7 repelling beads joined by 11 springs

Classical beads a to g move in three dimensions. Each of the springs ab, ae, af, bc, bd, be, cd, cf, de, df, dg has the energy r²/2, and each of the 21 pairs of beads adds 1/r, r being their distance. Springs can cross. Enclose the lowest energy E₀.

Bounds are rounded outwards (lower ones down, upper ones up), the best c down, and energies in other dimensions up. Gaps come from the printed bounds.

For any w > 0, 1/r ≥ m(w) − wr²/2 with m = (3/2)w^(1/3), and equality at w = 1/r³. Giving each pair a weight w leaves Σ m(w) plus a quadratic form in the positions, with the matrix Ω = L − L(w), where L is the springs' graph Laplacian and L(w) that of the weights. So Ω ⪰ 0 proves E₀ ≥ Σ m(w).

Equal weights. The degrees are 3, 4, 3, 5, 3, 3, 1, and det(λ − L) = λ(λ⁶ − 22λ⁵ + 192λ⁴ − 844λ³ + 1948λ² − 2196λ + 910). Its lowest nonzero root, 0.9421, must cover the eigenvalue 7w of L(w), so w = 0.1345 (rounded down) and E₀ ≥ 16.13.

Paths. There are 11, 9, 1 pairs at graph distances D = 1, 2, 3. Try w = c/D³. By Cauchy–Schwarz a pair's r² is at most D times the sum of r² along a shortest path, so it loads each spring there by c/D², shared equally among such paths. The eight heaviest loads, divided by c, are
dg: 1 + 4/4 + 1/9 = 2.1111
de: 1 + (7/3)/4 + (1/3)/9 = 1.6204
df: 1 + (13/6)/4 + (1/3)/9 = 1.5787
af bd: 1 + (5/3)/4 + (1/3)/9 = 1.4537
cd: 1 + (3/2)/4 = 1.375
bc: 1 + (4/3)/4 = 1.3333
ab: 1 + (7/6)/4 + (1/3)/9 = 1.3287
ae: 1 + (5/6)/4 + (1/3)/9 = 1.2454
Loads up to 1 keep Ω ⪰ 0, so c ≈ 0.4737. The unrounded c gives m ≈ 1.1693, 0.5846, 0.3898 and E₀ ≥ 18.51. Testing Ω directly allows c = 0.5948, for 19.97.

Free weights. E is convex in the Gram matrix of the beads, so its minimum in 6 dimensions is easy to find, and its unrounded distances give the best w, here rounded down.
pairs | D | r | w | m
ab | 1 | 1.116 | 0.718 | 1.34318
ae | 1 | 1.091 | 0.769 | 1.37425
af | 1 | 1.209 | 0.565 | 1.24005
bc | 1 | 1.126 | 0.7 | 1.33186
bd | 1 | 1.108 | 0.735 | 1.35369
be | 1 | 1.008 | 0.976 | 1.48790
cd | 1 | 1.104 | 0.743 | 1.35859
cf | 1 | 1.074 | 0.807 | 1.39653
de | 1 | 1.251 | 0.511 | 1.19922
df | 1 | 1.226 | 0.542 | 1.22299
dg | 1 | 1.354 | 0.402 | 1.10705
ac | 2 | 1.747 | 0.187 | 0.85777
ad | 2 | 1.638 | 0.227 | 0.91503
bf | 2 | 1.405 | 0.36 | 1.06707
bg | 2 | 2.381 | 0.0741 | 0.63003
ce | 2 | 1.916 | 0.142 | 0.78257
cg | 2 | 2.184 | 0.096 | 0.68683
ef | 2 | 1.724 | 0.195 | 0.86983
eg | 2 | 2.296 | 0.0826 | 0.65326
fg | 2 | 2.386 | 0.0736 | 0.62861
ag | 3 | 2.934 | 0.0396 | 0.51128
Ω has the diagonal 0.494, 0.437, 0.325, 1.84, 0.324, 0.457, 0.232, and exact elimination finds only the positive pivots 0.494, 0.276, 0.119, 0.06, 0.002, 0.0009. So E₀ ≥ 22.0175. Weights of 14 digits (<0.01 s) give 22.024899, and with the best of 150 descents in 3D,
22.024899 ≤ E₀ ≤ 22.024900.

Relative to the upper bound, the gap is 27% with equal weights, 16% with paths, 9.3% with the best c and under 0.0001% with free weights. The relaxed optimum spans 3 dimensions (numerically), with Σx² = 5.22, 2.26, 0.952 along its principal axes. The best energies found in 1D (26.4462) and in 2D (22.4261) obey the same bound.